Bounds on the lowest ²A₁ and ⁴B₂ levels of BH₂⁴⁺ (isosceles triangle with apex angle 90°, R = 2 bohr)

Three electrons move in the continuum around fixed nuclei: H(1) and H(2) are each a distance R from B, at an angle of 90°, where R = 2. In atomic units Ĥ = h₁ + h₂ + h₃ + 1/r₁₂ + 1/r₁₃ + 1/r₂₃, with h = −∇²/2 − 1/r_H(1) − 5/r_B − 1/r_H(2). Energies omit the nuclear repulsion, 2·5/2 + 1/2.828 ≈ 5.354. The point group is C2v, with H(1) at (0, 1.41, −1.01), B at (0, 0, 0.40) and H(2) at (0, −1.41, −1.01). In each of the sectors ²A₁ (totally symmetric) and ⁴B₂ (transforming like y), the levels are E₀ ≤ E₁ ≤ …, with each multiplet counted once. Enclose E₀.

Bounds are rounded outwards (lower ones and ρ down, upper ones up). Percentage gaps come from the printed numbers.

The simplest bound unites the centres. With the hydrogen-like g_A = −∇²/2 − 7/r_A, h = (1/7)g_H(1) + (5/7)g_B + (1/7)g_H(2), so dropping the repulsion and filling each g's shells gives at least −55.125 for doublets (1s² 2s) and −36.75 for quartets (1s 2s 2p). The states of h below −1.13 are counted by the eigenvalues above 1 of its Birman–Schwinger kernel. Expanding that in 1950 Sturmians, with a bound on the rest, shows that eigenvalue number 31 is at most 0.964, so there are only 30: 13×a₁ + 7×b₂ + 7×b₁ + 3×a₂. Gaussian orbitals |i⟩ approximate those, and 7×a₁ + 4×b₂ + 3×b₁ + a₂ more allow for correlation. Bounds on their residuals prove h ≥ Σ eᵢ|i⟩⟨i| − 1.13(1 − P), where P projects on all 45. These are the main ones used below, with their radius about the centre of charge, their mean inverse distance from each kind of centre (which shows where they sit) and their e:

orbital | √⟨r²⟩ | ⟨1/r_H(1)⟩ | ⟨1/r_B⟩ | e
1a₁ | 0.530 | 0.50 | 5.00 | −13.507
2a₁ | 1.08 | 0.65 | 1.19 | −4.382
1b₂ | 1.16 | 0.56 | 1.21 | −4.190
1b₁ | 1.13 | 0.48 | 1.27 | −4.077
3a₁ | 1.4 | 0.41 | 1.28 | −3.938
2b₂ | 1.9 | 0.85 | 0.66 | −2.846
4a₁ | 1.9 | 0.79 | 0.72 | −2.722
5a₁ | 1.9 | 0.55 | 0.60 | −2.385
1a₂ | 2.0 | 0.47 | 0.60 | −2.271

Without repulsion a configuration has its bare energy, the sum of its e. Bazley's projection restores part of the repulsion: by Cauchy–Schwarz, 1/r₁₂ is at least the operator that is (Q r₁₂ Q)⁻¹ on a set Q of orbital pairs and 0 elsewhere. One use of it is to split Ĥ into pairs, as half the sum of hᵢ + hⱼ + 2/rᵢⱼ. Each term is then above −16.191 (³A₁) as a triplet and −21.656 (¹A₁) as a singlet. That gives (3/4)(−16.191 − 21.656) ≥ −28.386 for doublets, which have on average 3/2 pairs of each kind, and (3/2)(−16.191) ≥ −24.287 for quartets, whose three pairs are all triplets. With the three projected repulsions kept together, a state with an electron outside P is only known to lie above the other two electrons' bound plus that electron's −1.13. That is a ceiling on the bounds, at −24.234 − 1.13 = −25.364 for doublets and −16.975 − 1.13 = −18.105 for quartets. With all pairs in Q, the sectors with the lowest bounds are:

sector | lowest configuration | bare | configurations | E₀ ≥
²A₁ | (1a₁)² 2a₁ | −13.507 − 13.507 − 4.382 = −31.396 | 8280 | −26.887
²B₂ | (1a₁)² 1b₂ | −13.507 − 13.507 − 4.190 = −31.204 | 7716 | −26.591
²B₁ | (1a₁)² 1b₁ | −13.507 − 13.507 − 4.077 = −31.091 | 7460 | −26.320
²A₂ | (1a₁)² 1a₂ | −13.507 − 13.507 − 2.271 = −29.285 | 6904 | −25.470
⁴B₂ | 1a₁ 2a₁ 1b₂ | −13.507 − 4.382 − 4.190 = −22.079 | 3616 | −19.610
⁴B₁ | 1a₁ 2a₁ 1b₁ | −13.507 − 4.382 − 4.077 = −21.966 | 3510 | −19.405
⁴A₁ | 1a₁ 2a₁ 3a₁ | −13.507 − 4.382 − 3.938 = −21.827 | 3700 | −19.384
⁴A₂ | 1a₁ 1b₂ 1b₁ | −13.507 − 4.190 − 4.077 = −21.774 | 3364 | −19.079

The next bare energies in ²A₁ are (1a₁)² 3a₁ at −30.952, (1a₁)² 4a₁ at −29.736 and (1a₁)² 5a₁ at −29.399. The next bare energies in ⁴B₂ are 1a₁ 1b₂ 3a₁ at −21.635, 1a₁ 2a₁ 2b₂ at −20.735 and 1a₁ 1b₂ 4a₁ at −20.419. With Q limited to pairs of the lowest orbitals (47 s in all), the ceiling and the first two levels' bounds are:

orbitals | ²A₁ ceiling | E₀ ≥ | E₁ ≥ | ⁴B₂ ceiling | E₀ ≥ | E₁ ≥
2 | −25.828 | −28.637 | −27.421 | −18.828 | −21.637 | −21.255
3 | −25.826 | −28.635 | −27.419 | −18.715 | −20.736 | −20.293
4 | −25.823 | −28.632 | −27.416 | −18.576 | −20.736 | −20.293
6 | −25.790 | −27.384 | −27.383 | −18.194 | −19.759 | −19.500
9 | −25.776 | −27.367 | −26.827 | −18.164 | −19.737 | −19.212
13 | −25.770 | −27.354 | −26.766 | −18.158 | −19.713 | −19.192
30 | −25.751 | −27.327 | −26.727 | −18.150 | −19.697 | −19.157
37 | −25.678 | −27.233 | −26.625 | −18.127 | −19.657 | −19.111
45 | −25.364 | −26.887 | −26.269 | −18.105 | −19.610 | −19.055

For a normalized ψ of K symmetrized correlated Gaussians, λ = ⟨Ĥ⟩ is an upper bound and r = (Ĥ − λ)ψ is the residual. If λ < ρ ≤ E₁, then (Ĥ − E₀)(Ĥ − ρ) ≥ 0, which gives Temple's E₀ ≥ λ − ‖r‖²/(ρ − λ). Even with half its kinetic energy, h is certified to stay above −29. So with T the electrons' kinetic energy and any s > 0, Ĥ + c ≥ (T + s)/2 for c = 87 + s/2. Dividing the product by Ĥ + c discounts the residual's short wavelengths, and gives the weighted bound E₀ ≥ λ − μ(ρ + c)/(ρ − λ) for a certified μ ≥ 2⟨r|(T + s)⁻¹|r⟩. Both norms are rounded up far enough to cover the rounding of λ.

²A₁ has ρ = −26.269, s = 20 and c = 97:

K | λ | ‖r‖² | μ | Temple's bound | weighted bound | seconds
2 | −26.078 | 304 | 1.12 | no bound | no bound | 0.1
4 | −26.467 | 210 | 0.314 | −1087.1 | −138.637 | 0.3
8 | −26.596 | 107 | 0.102 | −353.9 | −48.659 | 0.6
16 | −26.642 | 81.0 | 0.0440 | −243.9 | −34.986 | 1.6
32 | −26.664 | 43.6 | 0.0141 | −137.1 | −29.189 | 4.8
64 | −26.670 | 22.3 | 0.00310 | −82.3 | −27.217 | 18
128 | −26.671 | 12.1 | 0.000599 | −56.8 | −26.777 | 72

In the last row ρ − λ = 0.402, so the weighted bound subtracts 0.000599·70.731/0.402 ≤ 0.106.

⁴B₂ has ρ = −19.055, s = 20 and c = 97:

K | λ | ‖r‖² | μ | Temple's bound | weighted bound | seconds
2 | −18.981 | 189 | 0.808 | no bound | no bound | 0.2
4 | −19.340 | 137 | 0.264 | −500.1 | −91.542 | 0.5
8 | −19.476 | 92.3 | 0.105 | −238.8 | −38.916 | 1
16 | −19.549 | 60.3 | 0.0424 | −141.7 | −26.240 | 2.4
32 | −19.574 | 35.1 | 0.0156 | −87.3 | −21.917 | 7.8
64 | −19.583 | 17.6 | 0.00471 | −53.0 | −20.279 | 22
128 | −19.585 | 12.3 | 0.00132 | −42.8 | −19.780 | 84

In the last row ρ − λ = 0.530, so the weighted bound subtracts 0.00132·77.945/0.530 ≤ 0.195.

Here are the lower bounds together. In brackets is each one's gap to the best upper bound, relative to the ionization energy (the ion's ground energy, from a separate trial function, less this level's upper bound: −24.032 + 26.671 = 2.639 for ²A₁) and the mean electron repulsion (2.180 for ⁴B₂).

method | ²A₁ | ⁴B₂
united centres | −55.125 (1078%) | −36.75 (787%)
bare | −31.396 (179%) | −22.079 (114%)
pairs | −28.386 (65%) | −24.287 (216%)
Bazley, 45 orbitals | −26.887 (8.2%) | −19.610 (1.1%)
Temple | −56.8 (1142%) | −42.8 (1065%)
weighted | −26.777 (4.0%) | −19.780 (8.9%)
E₀ ∈ | [−26.777, −26.671] | [−19.610, −19.585]

⁴B₂ − ²A₁ is in [7.061, 7.192], and the first row whose bound on ⁴B₂ proves that order is "bare". Adding at least 5.353 for the centres puts ²A₁ above −21.424, at least 1.048 above separated ground-state B³⁺ + H + H⁺ (at most −(5 − 5/16)² − 1/2 ≤ −22.472, by a screened 1s² trial function). The lowest doublet is ²A₁, as the same methods give ²B₂ ≥ −26.591, ²B₁ ≥ −26.320 and ²A₂ ≥ −25.470. The lowest quartet is ⁴B₂, as the same methods give ⁴B₁ ≥ −19.405, ⁴A₁ ≥ −19.384 and ⁴A₂ ≥ −19.079. The last trial functions have these means, which are not bounds (Σ runs over the electrons or their pairs, and equivalent centres are averaged):

state | kinetic energy | r₁₂ | Σ1/rᵢⱼ | Σ1/r_H(1) | Σ1/r_B
²A₁ | 23.383 | 1.26 | 4.265 | 1.733 | 10.171
⁴B₂ | 16.016 | 1.71 | 2.180 | 1.830 | 6.824